Kerr modes with pair hopping on an infinite chain of linked triangles

The a are boson annihilation operators, with no limit on the numbers n = a†a. H is the sum of h over all shifts of the site numbers by multiples of 3. Enclose the ground-state energy per cell, e₀, for
  (a) h = 7a₁†²a₁² + 7a₂†²a₂² + 7a₃†²a₃² − (3a₁² + 2a₂² + 3a₃² + a₂†²a₁² + a₃†²a₁² + a₃†²a₂² + 2a₄†²a₃² + h.c.)
  (b) h = 2a₁†a₁ − 4a₃†a₃ + 7a₁†²a₁² + 7a₂†²a₂² + 7a₃†²a₃² − (12a₁² + 12a₂² + 2a₃² + a₂†²a₁² + 2a₃†²a₁² + a₃†²a₂² + a₄†²a₃² + h.c.)
  (c) h = −4a₁†a₁ + 8a₁†²a₁² + 8a₂†²a₂² + 7a₃†²a₃² − (4a₁² + 12a₂² + 12a₃² + a₂†²a₁² + 2a₃†²a₁² + a₃†²a₂² + a₄†²a₃² + h.c.)
  (d) h = −2a₁†a₁ − 2a₂†a₂ − 2a₃†a₃ + 5a₁†²a₁² + 5a₂†²a₂² + 4a₃†²a₃² − (3a₂² + 3a₃² + a₂†²a₁² + a₃†²a₁² + a₃†²a₂² + a₄†²a₃² + h.c.)

(a) With |A|² = A†A, put each term that changes the n's into a square:
  |a₁² − a₂²|² = a₁†²a₁² + a₂†²a₂² − (a₂†²a₁² + h.c.)
  |a₁² − a₃²|² = a₁†²a₁² + a₃†²a₃² − (a₃†²a₁² + h.c.)
  |a₂² − a₃²|² = a₂†²a₂² + a₃†²a₃² − (a₃†²a₂² + h.c.)
  2|a₃² − a₄²|² = 2a₃†²a₃² + 2a₄†²a₄² − (2a₄†²a₃² + h.c.)
  3|−1 + a₁²|² = 3 + 3a₁†²a₁² − (3a₁² + h.c.)
  |−1 + 2a₂²|² = 1 + 4a₂†²a₂² − (2a₂² + h.c.)
  3|−1 + a₃²|² = 3 + 3a₃†²a₃² − (3a₃² + h.c.)
Since a†²a² = n(n − 1), what is left, up to shifts, is −7 and a function of each whole number n:
  nothing on site 1
  n₂(n₂ − 1) ≥ 0, at n₂ = 0
  nothing on site 3
The squares are nonnegative, so adding all this gives e₀ ≥ −7.

For an upper bound, take coherent states with α = (1, 0.8, 1) in every cell, which replace each a and a† by its α. Then ⟨h⟩ = 7 + 7·0.4096 + 7 − 6 − 4·0.64 − 6 − 2·0.64 − 2 − 2·0.64 − 4 = −6.2528.

Hence −7 ≤ e₀ ≤ −6.2528, a gap of 12% of the trial energy's depth below the vacuum (at 0).

(b) Take
  (1/12)|3a₁² − 4a₂²|² = (3/4)a₁†²a₁² + (4/3)a₂†²a₂² − (a₂†²a₁² + h.c.)
  (1/6)|3a₁² − 4a₃²|² = (3/2)a₁†²a₁² + (8/3)a₃†²a₃² − (2a₃†²a₁² + h.c.)
  (1/20)|4a₂² − 5a₃²|² = (4/5)a₂†²a₂² + (5/4)a₃†²a₃² − (a₃†²a₂² + h.c.)
  (1/12)|4a₃² − 3a₄²|² = (4/3)a₃†²a₃² + (3/4)a₄†²a₄² − (a₄†²a₃² + h.c.)
  4|−3 + a₁²|² = 36 + 4a₁†²a₁² − (12a₁² + h.c.)
  (6/5)|−5 + 2a₂²|² = 30 + (24/5)a₂†²a₂² − (12a₂² + h.c.)
  (1/5)|−5 + 2a₃²|² = 5 + (4/5)a₃†²a₃² − (2a₃² + h.c.)
What is left, up to shifts, is −71 and
  2n₁ ≥ 0, at n₁ = 0
  (1/15)n₂(n₂ − 1) ≥ 0, at n₂ = 0
  (19/20)n₃(n₃ − 1) − 4n₃ ≥ −63/10, at n₃ = 3
So e₀ ≥ −773/10 = −77.3.

For an upper bound, take coherent states with α = (1.6, 1.6, 1.4) in every cell. Then ⟨h⟩ = 2·2.56 − 4·1.96 + 7·6.5536 + 7·6.5536 + 7·3.8416 − 24·2.56 − 24·2.56 − 4·1.96 − 2·6.5536 − 4·5.0176 − 2·5.0176 − 2·5.0176 = −68.0464.

Hence −77.3 ≤ e₀ ≤ −68.0464, a gap of 14% of the trial energy's depth below the vacuum (at 0).

(c) Take
  (1/12)|3a₁² − 4a₂²|² = (3/4)a₁†²a₁² + (4/3)a₂†²a₂² − (a₂†²a₁² + h.c.)
  (1/6)|4a₁² − 3a₃²|² = (8/3)a₁†²a₁² + (3/2)a₃†²a₃² − (2a₃†²a₁² + h.c.)
  (1/12)|4a₂² − 3a₃²|² = (4/3)a₂†²a₂² + (3/4)a₃†²a₃² − (a₃†²a₂² + h.c.)
  (1/12)|3a₃² − 4a₄²|² = (3/4)a₃†²a₃² + (4/3)a₄†²a₄² − (a₄†²a₃² + h.c.)
  2|−2 + a₁²|² = 8 + 2a₁†²a₁² − (4a₁² + h.c.)
  (1/3)|−9 + 4a₂²|² = 27 + (16/3)a₂†²a₂² − (12a₂² + h.c.)
  4|−3 + a₃²|² = 36 + 4a₃†²a₃² − (12a₃² + h.c.)
What is left, up to shifts, is −71 and
  (5/4)n₁(n₁ − 1) − 4n₁ ≥ −11/2, at n₁ = 2
  nothing on site 2
  nothing on site 3
So e₀ ≥ −153/2 = −76.5.

For an upper bound, take coherent states with α = (1.4, 1.4, 1.8) in every cell. Then ⟨h⟩ = −4·1.96 + 8·3.8416 + 8·3.8416 + 7·10.4976 − 8·1.96 − 24·1.96 − 24·3.24 − 2·3.8416 − 4·6.3504 − 2·6.3504 − 2·6.3504 = −71.8576.

Hence −76.5 ≤ e₀ ≤ −71.8576, a gap of 6.5% of the trial energy's depth below the vacuum (at 0).

(d) Take
  |a₁² − a₂²|² = a₁†²a₁² + a₂†²a₂² − (a₂†²a₁² + h.c.)
  (1/6)|3a₁² − 2a₃²|² = (3/2)a₁†²a₁² + (2/3)a₃†²a₃² − (a₃†²a₁² + h.c.)
  (1/6)|3a₂² − 2a₃²|² = (3/2)a₂†²a₂² + (2/3)a₃†²a₃² − (a₃†²a₂² + h.c.)
  (1/6)|2a₃² − 3a₄²|² = (2/3)a₃†²a₃² + (3/2)a₄†²a₄² − (a₄†²a₃² + h.c.)
  (1/2)|−3 + 2a₂²|² = 9/2 + 2a₂†²a₂² − (3a₂² + h.c.)
  (3/2)|−2 + a₃²|² = 6 + (3/2)a₃†²a₃² − (3a₃² + h.c.)
What is left, up to shifts, is −21/2 and
  n₁(n₁ − 1) − 2n₁ ≥ −2, at n₁ = 1
  (1/2)n₂(n₂ − 1) − 2n₂ ≥ −3, at n₂ = 2
  (1/2)n₃(n₃ − 1) − 2n₃ ≥ −3, at n₃ = 2
So e₀ ≥ −37/2 = −18.5.

For an upper bound, take coherent states with α = (1.2, 1.2, 1.4) in every cell. Then ⟨h⟩ = −2·1.44 − 2·1.44 − 2·1.96 + 5·2.0736 + 5·2.0736 + 4·3.8416 − 6·1.44 − 6·1.96 − 2·2.0736 − 2·2.8224 − 2·2.8224 − 2·2.8224 = −15.0592.

Hence −18.5 ≤ e₀ ≤ −15.0592, a gap of 23% of the trial energy's depth below the vacuum (at 0).